Proving the ground-state spin of bicyclo[3.1.0]hexatriene as a site energy varies

The molecule is C₆H₄, with the SMILES C1=CC2=CC2=C1. Its six carbons, numbered in that order, have one π orbital each, and the seven bonds are 1–2–3–4–5–6, 1–6 and 3–5. The Hamiltonian is H = −Σ tᵢⱼhᵢⱼ + U Σ nᵢ↑nᵢ↓, where hᵢⱼ = Σσ (c†ᵢσ cⱼσ + h.c.) hops along a bond. The hopping tᵢⱼ is 0.9 on 3–5, and 1 on the other bonds, with U = 4.

Let H(λ) be this Hamiltonian with the energy of atom 4 lowered by λ. E(S) is the finite model's lowest energy with six electrons and total spin S. Which spin is lowest at each point of 4 ≤ λ ≤ 6?

Lower bounds are rounded down, intervals where the spin is proved are rounded inwards, and those that contain a crossing outwards. Percentages come from the printed intervals.

Values on a grid prove nothing in between, but each E is a minimum of functions linear in λ, and so is concave. It therefore lies above the chord through any two lower bounds, between their points, and below the straight line ⟨H(λ)⟩ of any one trial state, whose slope is that state's occupation of the shifted sites, with a minus sign. The lower bounds below come from verified Cholesky factorizations (the numbers of multiplets are 175 for S = 0 and 189 for S = 1; 0.2 s in all), and the lines from the lowest state at each point, rounded upwards.

λ | E(0) ≥ | line above E(0) | E(1) ≥ | line above E(1) | other spins ≥
4 | −8.4343 | −2.415 − 1.5048λ | −8.2244 | −1.4277 − 1.6991λ | −6.6733
5 | −10.0455 | −1.5073 − 1.7076λ | −10.0000 | −0.8162 − 1.8367λ | −8.3245
5.4 | −10.7410 | −1.1955 − 1.7676λ | −10.7416 | −0.6447 − 1.8697λ | −9.0293
5.5 | −10.9185 | −1.1252 − 1.7805λ | −10.9289 | −0.6073 − 1.8766λ | −9.2085
6 | −11.8228 | −0.8186 − 1.834λ | −11.8746 | −0.4476 − 1.9044λ | −10.1192

The lines above E(0) from λ = 4 and 5 meet at λ ≈ 4.47584, at a height of −9.1502. The nearest rival chord, under E(1), is at −9.0693 there and clears both ends too, so S = 0 on that whole interval. Between λ = 5 and 5.4, the chord under E(1) minus the line −1.5073 − 1.7076λ above E(0) goes from 0.0453 to −0.01326, which gives S = 0 from 5 up to 5.309. The points were chosen one at a time, each near the middle of a long stretch that was still open. Using every interval's chords and the lines from its two ends, they decide this much:

point added | proved | share of the range left open
4 and 6 | S = 0 on (4, 4.65); S = 1 on (5.76, 6) | 56%
5 | S = 0 on (4, 5.27); S = 1 on (5.6, 6) | 17%
5.5 | S = 0 on (4, 5.358); S = 1 on (5.423, 6) | 3.3%
5.4 | S = 0 on (4, 5.387); S = 1 on (5.4, 6) | 0.65%

The singlet and the triplet cross somewhere in 5.387 ≤ λ ≤ 5.400. At λ = 5.4 their lines' slopes are −1.7676 and −1.8697, so raising λ favours the triplet.